When does the tail 1/r⁸ outside a hard core first bind in the s wave? Pointwise and averaged bounds

Take H = −∇² − g v(r) (ħ = 1, mass ½) in the continuum in three dimensions, with v(r) = 1/r⁸ outside a hard core at r = 1, where the wavefunction vanishes. Bound states with ℓ = 0 appear at g = g₁, g₂, …. Write the radial function at zero energy as f/r, and bound g₁ by iterating from f₀ = 1. Compare the start 1 − 1/r, and the case of ℓ = 1.

Bounds are rounded outwards (lower ones down, upper ones up), and Temple's parameter ρ is rounded down. Errors and gaps come from the printed numbers.

Let h = Gf be the bounded solution of −h″ = v f with h(1) = 0. G has a positive kernel and eigenvalues 1/gⱼ, so g₁ lies between the extremes of f/Gf for any positive f (Collatz–Wielandt). Put fₙ₊₁ = Gfₙ.

v f₀ = 1/r⁸
f₁ = 1/42 − 1/(42r⁶)
f₀/f₁ has its minimum 1/(1/42) = 42 at r = ∞, and diverges at r = 1. Indeed f₀ − 42f₁ = z⁶ ≥ 0, with z = 1/r.
v f₁ = 1/(42r⁸) − 1/(42r¹⁴)
f₂ = 19/45864 − 1/(1764r⁶) + 1/(6552r¹²)
f₁/f₂ has its minimum (1/42)/(19/45864) = 1092/19 ≈ 57.474 at r = ∞, and has its maximum, from the slopes, (1/7)/(1/637) = 91 at r = 1. Indeed f₁ − (1092/19)f₂ = z⁶(1 − z⁶)/114 ≥ 0, with z = 1/r.
v f₂ = 19/(45864r⁸) − 1/(1764r¹⁴) + 1/(6552r²⁰)
f₃ = 733/109798416 − 19/(1926288r⁶) + 1/(275184r¹²) − 1/(2240784r¹⁸)
f₂/f₃ has its minimum (19/45864)/(733/109798416) = 45486/733 ≈ 62.055 at r = ∞, and has its maximum, from the slopes, (1/637)/(2/84721) = 133/2 = 66.5 at r = 1. Then f₄ is found in the same way, but not written out.

G is symmetric, so aᵢ₊ⱼ = ∫₁^∞ v fᵢ fⱼ dr depends only on i + j, and each aₖ/aₖ₊₁ is a Rayleigh quotient above g₁.
a₀ = 1/7 ≈ 0.1428571
a₁ = 1/294 − 1/546 = 1/637 ≈ 0.001569859, a₀/a₁ = 91
a₂ = 19/321048 − 1/22932 + 1/124488 = 2/84721 ≈ 0.00002360690, a₁/a₂ = 133/2 = 66.5
a₃ = 733/768588912 − 19/25041744 + 1/5228496 − 1/56019600 = 71/192740275 ≈ 3.683714×10⁻⁷, a₂/a₃ = 4550/71 ≈ 64.08451
a₄ = 242/41824639675 ≈ 5.786063×10⁻⁹, a₃/a₄ = 15407/242 ≈ 63.66529

Temple's inequality needs a number ρ ≤ g₂. Here Tr G = ∫₁^∞ r v (1 − 1/r) dr = 1/42 ≈ 0.023810, so g₁ ≤ a₁/a₂ ≤ 66.5 gives g₂ ≥ 1/(1/42 − 1/66.5) ≥ 114. With ρ = 114, g₁ ≥ (ρaₖ₊₁ − aₖ)/(ρaₖ₊₂ − aₖ₊₁) if the numerator is positive, and k = 0 gives about 0.0361067504/0.00112132765. The row for fₙ gives the extremes of fₙ₋₁/fₙ, and then Temple's lower and Rayleigh's upper bound from the unrounded moments up to a₂ₙ, each pair with its relative gap.

iterate | least ratio | greatest | gap/g₁ | Temple | Rayleigh | gap/g₁
f₁ | 42.0 | none | open | 32.2 | 66.5 | 54%
f₂ | 57.4 | 91.0 | 53% | 63.13 | 63.67 | 0.85%
f₃ | 62.0 | 66.5 | 7.1% | 63.544 | 63.5656 | 0.034%
f₄ | 63.21 | 64.09 | 1.4% | 63.56027 | 63.56123 | 0.0015%

A validated node count gives 63.561023 < g₁ < 63.561024, and g₂ ≈ 300.5. Measured from the middle of that interval, the last step divided the least ratio's error by 4.4 and Rayleigh's by 22. Knowing g₂ ≥ 300 would raise Temple's bound at f₂ to 63.5523, and cut its error from 0.68% to 0.014%.

Starting instead from f₀ = 1 − 1/r:
v f₀ = 1/r⁸ − 1/r⁹
f₁ = 1/168 − 1/(42r⁶) + 1/(56r⁷)
f₀/f₁ has an interior minimum just above 54.1 at r ≈ 1.08, and has its maximum 1/(1/168) = 168 at r = ∞.
v f₁ = 1/(168r⁸) − 1/(42r¹⁴) + 1/(56r¹⁵)
f₂ = 1/11466 − 1/(7056r⁶) + 1/(6552r¹²) − 1/(10192r¹³)
f₁/f₂ has its minimum, from the slopes, (1/56)/(3/10192) = 182/3 ≈ 60.667 at r = 1, and has its maximum (1/168)/(1/11466) = 273/4 = 68.25 at r = ∞. Indeed f₁ − (182/3)f₂ = (1 − z)³(1 + 3z + 6z² + 10z³ + 15z⁴ + 21z⁵ + 5z⁶ − 6z⁷ − 12z⁸ − 13z⁹ − 9z¹⁰)/1512 ≥ 0, with z = 1/r.
a₀ = 1/7 − 1/4 + 1/9 = 1/252 ≈ 0.003968254
a₁ = 1/1176 − 1/1344 − 1/546 + 1/336 − 1/840 = 37/611520 ≈ 0.00006050497, a₀/a₁ = 7280/111 ≈ 65.58559
a₂ = 1/80262 − 1/91728 − 1/91728 + 1/98784 + 1/124488 − 23/1834560 + 1/214032 = 11/11618880 ≈ 9.467350×10⁻⁷, a₁/a₂ = 703/11 ≈ 63.90909
So a₁/a₂ gives g₁ ≤ 63.91, an error of 0.55% instead of 4.6%, and f₁/f₂ lies between 60.6 and 68.3, a gap of 12% instead of 53%.

For ℓ = 1, the radial function is f/r², −h″ + 2h′/r = v f with h(1) = 0, and aᵢ₊ⱼ = ∫₁^∞ v fᵢ fⱼ dr/r². From f₀ = 1:
v f₀ = 1/r⁸
f₁ = 1/54 − 1/(54r⁶)
f₀/f₁ has its minimum 1/(1/54) = 54 at r = ∞, and diverges at r = 1. Indeed f₀ − 54f₁ = z⁶ ≥ 0, with z = 1/r.
v f₁ = 1/(54r⁸) − 1/(54r¹⁴)
f₂ = 7/29160 − 1/(2916r⁶) + 1/(9720r¹²)
f₁/f₂ has its minimum (1/54)/(7/29160) = 540/7 ≈ 77.143 at r = ∞, and has its maximum, from the slopes, (1/9)/(1/1215) = 135 at r = 1. Indeed f₁ − (540/7)f₂ = z⁶(1 − z⁶)/126 ≥ 0, with z = 1/r.
a₀ = 1/9 ≈ 0.1111111
a₁ = 1/486 − 1/810 = 1/1215 ≈ 0.0008230453, a₀/a₁ = 135
a₂ = 7/262440 − 1/43740 + 1/204120 = 2/229635 ≈ 8.709474×10⁻⁶, a₁/a₂ = 189/2 = 94.5
a₃ = 31/99202320 − 7/23619600 + 1/11022480 − 1/99202320 = 1/10333575 ≈ 9.677193×10⁻⁸, a₂/a₃ = 90
a₄ = 127/35712835200 − 31/8928208800 + 1/850305600 − 1/5356925280 + 1/78568237440 = 2/1841443065 ≈ 1.086105×10⁻⁹, a₃/a₄ = 891/10 = 89.1
Tr G = 1/54 ≈ 0.0185185 and g₁ ≤ a₁/a₂ ≤ 94.5 allow ρ = 126. Temple's quotient at f₂ is about (3.48379×10⁻⁶)/(4.00773×10⁻⁸), so the moments give 86.9 ≤ g₁ ≤ 89.10, while f₁/f₂ lies between 77.1 and 135.0. These gaps are 2.5% and 65% of the node count's g₁ ≈ 88.83.